12 repelling beads joined by 12 springs

Classical beads a to l move in three dimensions. Each of the springs ab, bc, bk, cd, de, ef, fg, gh, gl, hi, ij, jk has the energy r²/2, and each of the 66 pairs of beads adds 1/r², r being their distance. Springs can cross. Enclose the lowest energy E₀.

Bounds are rounded outwards (lower ones down, upper ones up), the best c down, and energies in other dimensions up. Gaps come from the printed bounds.

For any w > 0, 1/r² ≥ m(w) − wr²/2 with m = √(2w), and equality at w = 2/r⁴. Giving each pair a weight w leaves Σ m(w) plus a quadratic form in the positions, with the matrix Ω = L − L(w), where L is the springs' graph Laplacian and L(w) that of the weights. So Ω ⪰ 0 proves E₀ ≥ Σ m(w).

Equal weights. The degrees are 1, 3, 2, 2, 2, 2, 3, 2, 2, 2, 2, 1, and det(λ − L) = λ(λ − 2)(λ² − 3λ + 1)(λ² − 5λ + 3)(λ² − 5λ + 5)(λ⁴ − 9λ³ + 25λ² − 22λ + 4). Its lowest nonzero root, 0.2434, must cover the eigenvalue 12w of L(w), so w = 0.02028 (rounded down) and E₀ ≥ 13.29.

Paths. There are 12, 14, 14, 14, 9, 2, 1 pairs at graph distances D = 1, 2, 3, 4, 5, 6, 7. Try w = c/D⁴. By Cauchy–Schwarz a pair's r² is at most D times the sum of r² along a shortest path, so it loads each spring there by c/D³, shared equally among such paths. The loads, divided by c, are
bc bk fg gh: 1 + 3/8 + 4/27 + 5/64 + (7/2)/125 + 1/216 + (1/2)/343 = 1.6354
cd ef hi jk: 1 + 2/8 + 4/27 + 5/64 + (9/2)/125 + 1/216 + (1/2)/343 = 1.5184
de ij: 1 + 2/8 + 3/27 + 6/64 + (9/2)/125 + 1/216 + (1/2)/343 = 1.4969
ab gl: 1 + 2/8 + 2/27 + 2/64 + 2/125 + 1/216 + 1/343 = 1.3789
Loads up to 1 keep Ω ⪰ 0, so c ≈ 0.6115. The unrounded c gives m ≈ 1.1059, 0.2765, 0.1229, 0.0691, 0.0442, 0.0307, 0.0226 and E₀ ≥ 20.31. Testing Ω directly allows c = 0.697, for 21.68.

Free weights. E is convex in the Gram matrix of the beads, so its minimum in 11 dimensions is easy to find, and its unrounded distances give the best w, here rounded down.
pairs | D | r | w | m
ab gl | 1 | 1.303 | 0.694 | 1.1781
bc bk fg gh | 1 | 1.399 | 0.521 | 1.0208
cd ef hi jk | 1 | 1.349 | 0.603 | 1.0982
de ij | 1 | 1.342 | 0.617 | 1.1109
ac ak fl hl | 2 | 2.344 | 0.0662 | 0.3639
bd bj eg gi | 2 | 2.675 | 0.039 | 0.2793
ce df hj ik | 2 | 2.579 | 0.0452 | 0.3007
ck fh | 2 | 2.417 | 0.0586 | 0.3423
ad aj el il | 3 | 3.692 | 0.0107 | 0.1463
be bi dg gj | 3 | 3.726 | 0.0103 | 0.1435
cf hk | 3 | 3.601 | 0.0118 | 0.1536
cj dk eh fi | 3 | 3.351 | 0.0158 | 0.1778
ae ai dl jl | 4 | 4.884 | 0.00351 | 0.0838
bf bh cg gk | 4 | 4.472 | 0.00499 | 0.0999
ci dh ek fj | 4 | 4.008 | 0.00775 | 0.1245
dj ei | 4 | 3.893 | 0.0087 | 0.1319
af ah cl kl | 5 | 5.738 | 0.00184 | 0.0607
bg | 5 | 5.011 | 0.00317 | 0.0796
ch fk | 5 | 4.336 | 0.00565 | 0.1063
di ej | 5 | 4.118 | 0.00695 | 0.1179
ag bl | 6 | 6.314 | 0.00125 | 0.0500
al | 7 | 7.617 | 0.000594 | 0.0345
Ω has the diagonal 0.14, 1.151, 0.658, 0.632, 0.632, 0.658, 1.151, 0.658, 0.632, 0.632, 0.658, 0.14, and exact elimination finds only the positive pivots 0.140, 0.481, 0.395, 0.297, 0.247, 0.196, 0.295, 0.330, 0.281, 0.01, 0.0005. So E₀ ≥ 22.093. Weights of 14 digits (0.01 s) give 22.108500, and with the best of 150 descents in 3D,
22.108500 ≤ E₀ ≤ 22.108501.

Relative to the upper bound, the gap is 40% with equal weights, 8.1% with paths, 1.9% with the best c and under 0.0001% with free weights. The relaxed optimum spans 2 dimensions (numerically), with Σx² = 56.3, 21.0 along its principal axes. In a ground state the form ½ Σ Ω_ij x_i·x_j of the 14-digit weights can't exceed their gap, 1×10⁻⁶. Past its lowest 3, the eigenvalues of that Ω exceed 0.056, so the squared distances from a plane sum to at most 4×10⁻⁵. In 1D the best found is 42.356.